Local-energy lower bounds in the S sector of charges −3, −1, +4 with masses 2, 1, 2

Particles 1, 2 and 3 have charges −3, −1, +4 and masses 2, 1, 2, and move in continuous space. With ħ = 1,
H = p₁²/4 + p₂²/2 + p₃²/4 − 12/r₁ − 4/r₂ + 3/r₁₂,
where r₁ and r₂ are measured from particle 3 and p₃ = −p₁ − p₂.
The S sector has L = 0 and even parity. Its continuum starts at E∞ = −72, the 1s energy of the pair (1, 3), whose reduced mass is 1. Bound the bottom E₁ of its spectrum from below without knowing any higher level, with gaps relative to the binding energy B = E∞ − E₁.

Bounds and the final range are rounded outwards (lower ends down, upper ends up). Gaps come from the printed numbers.

Barta's inequality. Take φ = exp(−S), which needn't be normalizable. Writing ψ = φf gives ⟨H⟩ = ∫ |φ|² Σᵢ|∇ᵢf|²/(2mᵢ) + ⟨Hφ/φ⟩, so E₁ is at least the infimum of the local energy Hφ/φ = V + Σᵢ(ΔᵢS − |∇ᵢS|²)/(2mᵢ). The poles of the potential V cancel if S's slope in each distance is exactly that pair's reduced mass times its attraction, here 1 × 12, (2/3) × 4 and −(2/3) × 3. That gives S₀ = 12r₁ + (8/3)r₂ − 2r₁₂ and, with θᵢ the angle at particle i,
Hφ/φ = −241/3 + 12 cos θ₁ + (16/3) cos θ₂ − 16 cos θ₃.
This is least on a straight line, since a stationary triangle would need all three cosines' coefficients to share a strict sign. With particle 1, 2 or 3 in the middle it is −103, −269/3 or −47, so E₁ ≥ −103. Dropping the repulsion and p₃² gives −152, which is worse. From above, 111 Hylleraas terms give E₁ ≤ −72.4088, which sets the scale B ≈ 0.4088.

Cubic corrections. Take S = S₀ + P/(ℓ² + r₁² + r₂²) with ℓ = 0.2, where the cubic P leaves those slopes unchanged wherever two particles meet. Hφ/φ is concave in P, so the best P solves a convex problem. Its terms were dropped one at a time, always the one least missed on a sample of triangles. The table admits them in the reverse order, and gives the best bound so far:
term added | E₁ ≥ | gap/B
r₁₂² | −103 | 75
r₂(r₁² − r₁₂²) | −94.7 | 55
r₁³ | −85.3 | 32
[r₁r₂(r₁ + r₂ − r₁₂) + r₁₂(r₁² + r₂²)/2] | −81.57 | 22
r₁(r₂² − r₁₂²) | −80.73 | 20
r₁₂³ | −80.06 | 19
r₂³ | −77.66 | 13
r₂² | −76.23 | 9.3
r₁² | −75.38 | 7.3
r₁₂(r₁² − r₂²) | −75.26 | 7.0
With all the terms, ℓ = 0.07 gives −76.23, ℓ = 0.4 gives −76.92, ℓ = 0.9 gives −82.16 and ℓ = 2 gives −89.9.

Certificates. Clearing denominators turns Hφ/φ − E into a polynomial of degree 11, and its Bernstein coefficients are checked to be nonnegative on boxes of size and shape that cover all triangles, however large. With P's coefficients rounded, which can cost a little,
P = 0.32r₁₂² − 1.2r₁³ − 0.93r₂(r₁² − r₁₂²) proves E₁ ≥ −85.4;
P = 0.23r₁₂² − 2.2r₁³ − 1.1r₂(r₁² − r₁₂²) + 0.54[r₁r₂(r₁ + r₂ − r₁₂) + r₁₂(r₁² + r₂²)/2] proves E₁ ≥ −81.9;
P = 0.386r₁² + 0.215r₂² + 0.109r₁₂² − 3.46r₁³ − 0.947r₂³ − 0.714r₁₂³ − 1.46r₁(r₂² − r₁₂²) − 2.02r₂(r₁² − r₁₂²) + 2.31[r₁r₂(r₁ + r₂ − r₁₂) + r₁₂(r₁² + r₂²)/2] proves E₁ ≥ −75.48. On a few triangles, the local energy of S₀ compares as follows with that for the last P, whose three parts use the unrounded slopes:
r₁, r₂, r₁₂ | Hφ/φ for S₀ | S's three slopes | V | terms linear in S | quadratic term | Hφ/φ
0.07, 0.14, 0.07 | −103.0 | 12.1, 2.92, −1.00 | −157.1 | 184.6 | −101.5 | −74.0
0.07, 0.14, 0.21 | −47.0 | 12.2, 3.58, −0.160 | −185.714 | 208.059 | −60.595 | −38.250
0.07, 0.35, 0.28 | −103.0 | 11.9, 1.88, 0.609 | −172.1 | 180.7 | −83.0 | −74.4
0.14, 0.07, 0.07 | −89.7 | 10.8, 3.17, −1.09 | −100.0 | 122.6 | −81.6 | −59.0
0.14, 0.7, 0.7 | −75.5 | 11.7, 1.22, 1.15 | −87.1 | 86.3 | −73.3 | −74.1
0.21, 0.28, 0.35 | −68.9 | 10.1, 2.69, 0.647 | −62.9 | 55.7 | −60.3 | −67.5
0.35, 0.14, 0.28 | −81.3 | 8.53, 3.63, 0.134 | −52.1 | 66.4 | −56.7 | −42.4
0.42, 0.56, 0.7 | −68.9 | 9.25, 2.46, 0.958 | −31.43 | 25.00 | −52.54 | −58.97

What holds the cubic bound down at ℓ = 0.2. The dual optimum (uncertified) is a distribution over the triangles where Hφ/φ is least. Each row merges nearby triangles and shows the heaviest:
weight | r₁, r₂, r₁₂
59% | 0.121, 0.431, 0.485
15% | infinitely large, as ≈ 0 : 1.00 : 1.00 (flat)
9% | 0.064, 0.235, 0.171 (flat)
9% | infinitely large, as 1.00 : 1.00 : ≈ 0 (flat)
7% | 0.0907, 0.0907, ≈ 0 (flat)
1% | 0.139, ≈ 0, 0.139 (flat)
< 1% | all others

Higher degrees. Take S = S₀ + P/(ℓ² + r₁² + r₂²)ⁿ, with P of degree 2n + 1 and ℓ from a coarse scan:
n | coefficients | ℓ | E₁ ≥ | gap/B | seconds
1 | 10 | 0.2 | −75.26 | 7.0 | 2
2 | 40 | 0.2 | −72.547 | 0.34 | 20
3 | 98 | 0.2 | −72.4225 | 0.034 | 70
So −72.4225 ≤ E₁ ≤ −72.4088. The binding energy lies between 0.4088 and 0.4225.